Pairing of 26 active nucleons in orbits of a spherical Nilsson potential: quasi-spin bounds

Above a frozen core, the model keeps six levels (1d3/2, 2s1/2, 0h9/2, 0i13/2, 1f7/2, 1f5/2) at ε = 0, 0.3, 4.3, 5.1, 5.2, 8.5 MeV, with room for 2, 1, 5, 7, 4, 3 time-reversed pairs. Of the 26 nucleons, one in 1f7/2 and one in 1f5/2 stay unpaired (seniority 2), and their fixed energy 13.7 is left out. With p_j pairs in level j, and S₊ = Σ S_j₊ creating a pair in any state,
H = 0.6 p₂ + 8.6 p₃ + 10.2 p₄ + 10.4 p₅ + 17 p₆ − G S₊S₋, G = 2 MeV.
Bound the lowest energy E in this sector.

Bounds are rounded outwards (lower ones down, upper ones up), and the terms that go into them to the safe side. Gaps come from the printed numbers, unless stated otherwise.

Blocking leaves Ω = 2, 1, 5, 7, 3, 2 places for 12 pairs. The levels are quasi-spins 1, 1/2, 5/2, 7/2, 3/2, 1, with S_j₊S_j₋ = p_j(Ω_j − p_j + 1). The Fermi sea p = (2, 1, 5, 4, 0, 0) gives E ≤ 84.4 − 2·(2·1 + 1·1 + 5·1 + 4·4) = 36.4. The total quasi-spin is ≤ 10, so its Casimir gives S₊S₋ ≤ 12·9 = 108 and E ≥ 84.4 − 2·108 = −131.6. The state φ that attains 108 fills each level to 3/5, and has energy (3/5)·180.2 − 216 ≤ −107.8.

Cauchy–Schwarz. Here the hole ordering S₊S₋ = S₋S₊ + 4 does better. With weights w = 0.12, 0.07, 0.24, 0.3, 0.15, 0.12 of sum 1, S₋S₊ ≤ Σ S_j₋S_j₊/w_j, so H ≥ Σ f_j(p_j) − 8 with convex f_j:
f₁ = −(2/0.12)(p + 1)(2 − p), increments 0, 33.3
f₂ = 0.6 p − (2/0.07)(p + 1)(1 − p), increments 29.2
f₃ = 8.6 p − (2/0.24)(p + 1)(5 − p), increments −16.4, 0.3, 16.9, 33.6, 50.3
f₄ = 10.2 p − (2/0.3)(p + 1)(7 − p), increments −23.1, −9.8, 3.5, 16.9, 30.2, 43.5, 56.9
f₅ = 10.4 p − (2/0.15)(p + 1)(3 − p), increments −2.9, 23.7, 50.4
f₆ = 17 p − (2/0.12)(p + 1)(2 − p), increments 17.0, 50.3
The 12 smallest increments end at 29.2 (next: 30.2) and give p = (1, 1, 3, 4, 2, 1), so E ≥ −33.34 + 0.6 − 40.87 − 59.2 − 19.2 − 16.34 − 8 ≥ −176.4.

Schur complement. The state φ draws 12 of 20 places without replacement, so its energy variance is (12·8/19)·[2000.92/20 − (180.2/20)²] ≤ 95.33. Orthogonal to φ the quasi-spin is ≤ 9, so S₊S₋ ≤ 11·8 and H ≥ 84.4 − 2·88 = −91.6. The lower root of (−107.88 − E)(−91.6 − E) = 95.33 gives E ≥ −112.46.

Two-level pieces. Write H as a sum of five pieces, each with one step of the spectrum and a share of G, so that E is at least the sum of their minima. With q pairs above level k, a piece is tridiagonal in q, for two quasi-spins that Perron–Frobenius makes maximal.
k | piece | quasi-spins | q | lowest ≥
1 | 0.6 q − 0.06 S₊S₋ | 1, 9 | 10 to 12 | −0.13
2 | 8 q − 0.9 S₊S₋ | 3/2, 17/2 | 9 to 12 | −17.69
3 | 1.6 q − 0.28 S₊S₋ | 4, 6 | 4 to 12 | −19.27
4 | 0.2 q − 0.04 S₊S₋ | 15/2, 5/2 | 0 to 5 | −3.77
5 | 6.6 q − 0.72 S₊S₋ | 9, 1 | 0 to 2 | −71.28
Piece 1 has diagonal (0.48, 1.2, 2.16) and off-diagonal −0.06·(√176, √168). Shifted by 0.13, its pivots are 0.610, 0.291, 0.21 > 0.
Piece 2 has diagonal (−3.6, 4.4, 16, 31.2) and off-diagonal −0.9·(√240, √308, √216). Shifted by 17.69, its pivots are 14.1, 8.29, 3.61, 0.38 > 0.
Piece 5 has diagonal (−60.48, −58.2, −53.04) and off-diagonal −0.72·(√168, √176). Shifted by 71.28, its pivots are 10.8, 5.02, 0.051 > 0.
Summing all five, E ≥ −112.14.

Barta. No off-diagonal element of H is positive, so E is at least the least local energy Hψ/ψ of any ψ > 0. With the amplitude Π x_j^p_j on each placement of the 12 pairs, Hψ/ψ = Σ 2ε_j p_j − G[12 + (Σ p_j/x_j)(Σ (Ω_j − p_j) x_j)]. For x = 1, 0.9939, 0.8216, 0.7892, 0.785, 0.6598, the five lowest of the 339 fillings p and the highest are
(2, 1, 0, 4, 3, 2): 106.6 − 2·(12 + 14.9275·6.4756) ≥ −110.73
(2, 1, 5, 0, 2, 2): 98.4 − 2·(12 + 14.6709·6.3094) ≥ −110.73
(2, 0, 0, 5, 3, 2): 116.2 − 2·(12 + 15.1885·6.6803) ≥ −110.73
(2, 1, 4, 0, 3, 2): 100.2 − 2·(12 + 14.7276·6.346) ≥ −110.73
(2, 1, 5, 1, 3, 0): 85 − 2·(12 + 14.1806·6.0548) ≥ −110.73
(0, 0, 5, 7, 0, 0): 114.4 − 2·(12 + 14.9555·6.6685) ≥ −109.07
So E ≥ −110.73.

The projected BCS state (S₁₊ + 0.99 S₂₊ + 0.81 S₃₊ + 0.78 S₄₊ + 0.78 S₅₊ + 0.66 S₆₊)¹²|blocked⟩/12! has a squared norm of about 736, the t¹² coefficient of (1 + t)² (1 + 0.9801 t) (1 + 0.6561 t)⁵ (1 + 0.6084 t)⁷ (1 + 0.6084 t)³ (1 + 0.4356 t)². It has ⟨p⟩ ≈ 1.41, 0.701, 3.03, 4.10, 1.76, 0.998 and, from unrounded values, Σ 2ε_j⟨p_j⟩ ≤ 103.5905 and ⟨S₊S₋⟩ ≥ 106.89847, so E ≤ 103.5905 − 2·106.89847 ≤ −110.206. Barta's least and greatest local energies Hψ/ψ for a converged ψ > 0 (339 components, 30 ms) give −110.209 ≤ E ≤ −110.208, with ⟨p⟩ ≈ 1.41, 0.699, 3.04, 4.11, 1.75, 0.992. That upper bound is a gain of 146.608 MeV on the sea, of which this projected state misses 0.0014%.

The column G = 2 gives the gap from each lower bound above to −110.208, as a share of that gain. The other two use their own gains, and retuned, unrounded bounds.
method | G = 0.5 | G = 2 | G = 8 | time
Casimir | 59% | 15% | 3.6% | <1 ms
Cauchy–Schwarz | 54% | 45% | 44% | 90 ms
Schur | 41% | 1.5% | 0.016% | <1 ms
two-level pieces | 17% | 1.3% | 0.077% | 0.3 s
Barta | 4.2% | 0.36% | 0.022% | 90 ms